Six pairs in 10 uncorrelated levels, with a repulsion that is offset near the Fermi level

A grain has 10 twofold levels at ε₁, …, ε₁₀ = 0, 0.5, 1.7, 2.5, 5.3, 6.1, 6.1, 8.1, 8.1, 9. With b_i† creating a pair in level i and n_i = b_i†b_i = 0 or 1, H = Σ 2ε_i n_i − Σ G_ij b_i†b_j, where G_ij = 0.3 if both i and j lie in 5…8, and −0.3 otherwise. Bound the lowest energy E of 12 electrons that are all paired (210 states).

Bounds are rounded outwards (lower ones down, upper ones up). Gaps come from the printed numbers.

The best single filling of six levels gives E ≤ 32.2 + 0.6 = 32.8. ⟨H⟩ is linear in the positive matrix P_ij = ⟨b_i†b_j⟩ of trace 6, and a single pair's energies are ≥ 0.17, 1.25, 3.63, 5.29, 10.19, …, so E ≥ 6·0.17 = 1.02. Yang's cap of 6·5/10 = 3 on P's eigenvalues gives E ≥ 3·0.17 + 3·1.25 ≥ 4.26.

Projected BCS gives E ≤ 32.1485 and diagonalization gives E ≤ 32.0685, a gain of 0.7315 on the single filling, and gaps are shares of that. Minimizing ⟨H⟩ under more and more conditions that every state obeys (⪰ 0 marks a Gram matrix) gives lower bounds:
(1) P ⪰ 0, ⟨n_i⟩ ≤ 1 and Σ⟨n_i⟩ = 6 (55 moments, 30 ms): E ≥ 28.3335, gap 511%. This optimum has |P(4,5)| = 0.71, above √((1 − ⟨n₄⟩)(1 − ⟨n₅⟩)) = √((1 − 1.00)(1 − 1.00)), which (2) forbids.
(2) Holes, ⟨b_i b_j†⟩ ⪰ 0 (55 moments, 30 ms): E ≥ 32.0307, gap 5.2%.
(3) Positive density matrices for all 45 sets of two levels (100 moments, 0.2 s): E ≥ 32.0307, no gain to these digits.
(4) ⟨n_i n_j⟩ ⪰ 0 and Σ_j ⟨n_i n_j⟩ = 6⟨n_i⟩ (100 moments, 0.2 s): E ≥ 32.0548, gap 1.9%. This optimum violates (5), with the eigenvalue −0.0066 at k = 6.
(5) The 20 matrices ⟨m b_i†b_j + (1 − m) b_j b_i†⟩ ⪰ 0, with m = n_k or 1 − n_k and i, j ≠ k (100 moments, 0.2 s): E ≥ 32.0575, gap 1.5%.
(6) Both halves of (5) separately, with Σ_(k≠i,j) ⟨n_k b_i†b_j⟩ = 5 P_ij for i ≠ j (460 moments, 0.4 s): E ≥ 32.0625, gap 0.82%.
At (5), dropping (2) gives 32.0202, (3) gives 32.0354 and (4) gives 32.0575.

Some of the moments at some of these optima (uncertified), beside the trial states':
optimum | (1) | (2) | (4) | (6) | projected BCS | diagonalization
⟨n₁⟩ | 1.00 | 1.00 | 1.00 | 1.00 | 1.00 | 1.00
⟨n₃⟩ | 1.00 | 1.00 | 1.00 | 1.00 | 1.00 | 1.00
⟨n₄⟩ | 1.00 | 0.99 | 0.99 | 0.99 | 1.00 | 0.99
⟨n₅⟩ | 1.00 | 0.92 | 0.93 | 0.93 | 0.92 | 0.93
⟨n₆⟩ | 0.47 | 0.52 | 0.52 | 0.52 | 0.52 | 0.52
⟨n₇⟩ | 0.47 | 0.52 | 0.52 | 0.52 | 0.52 | 0.52
⟨n₈⟩ | 0.06 | 0.04 | 0.03 | 0.02 | 0.02 | 0.02
⟨n₉⟩ | 0.00 | 0.02 | 0.01 | 0.01 | 0.01 | 0.01
⟨n₁₀⟩ | 0.00 | 0.01 | 0.01 | 0.01 | 0.005 | 0.01
P(6,1) | −0.44 | −0.03 | −0.02 | −0.02 | −0.02 | −0.02
P(6,5) | 0.68 | 0.19 | 0.18 | 0.17 | 0.18 | 0.17
P(6,7) | 0.47 | 0.48 | 0.46 | 0.46 | 0.45 | 0.46
P(6,8) | 0.17 | 0.12 | 0.10 | 0.10 | 0.10 | 0.09
P(6,10) | 0.00 | −0.06 | −0.05 | −0.05 | −0.05 | −0.05
P's top eigenvalue | 3.72 | 1.31 | 1.28 | 1.26 | 1.27 | 1.26

So E is 32.0625 to 32.0685, with the lower bound from step (6), whose own certificate isn't printed. Other sectors are bounded by separate runs of step (6) and of the trial states. With levels 6 and 7 blocked by single electrons (energy 6.1 + 6.1) and five pairs in the rest, the total is 32.9874 to 32.9877. Breaking that pair changes the energy by 0.9189 to 0.9252, against 0 without interaction. With levels 5 and 7 blocked by single electrons (energy 5.3 + 6.1) and five pairs in the rest, the total is 33.7720 to 33.7723. Breaking that pair changes the energy by 1.7035 to 1.7098, against 0.8 without interaction.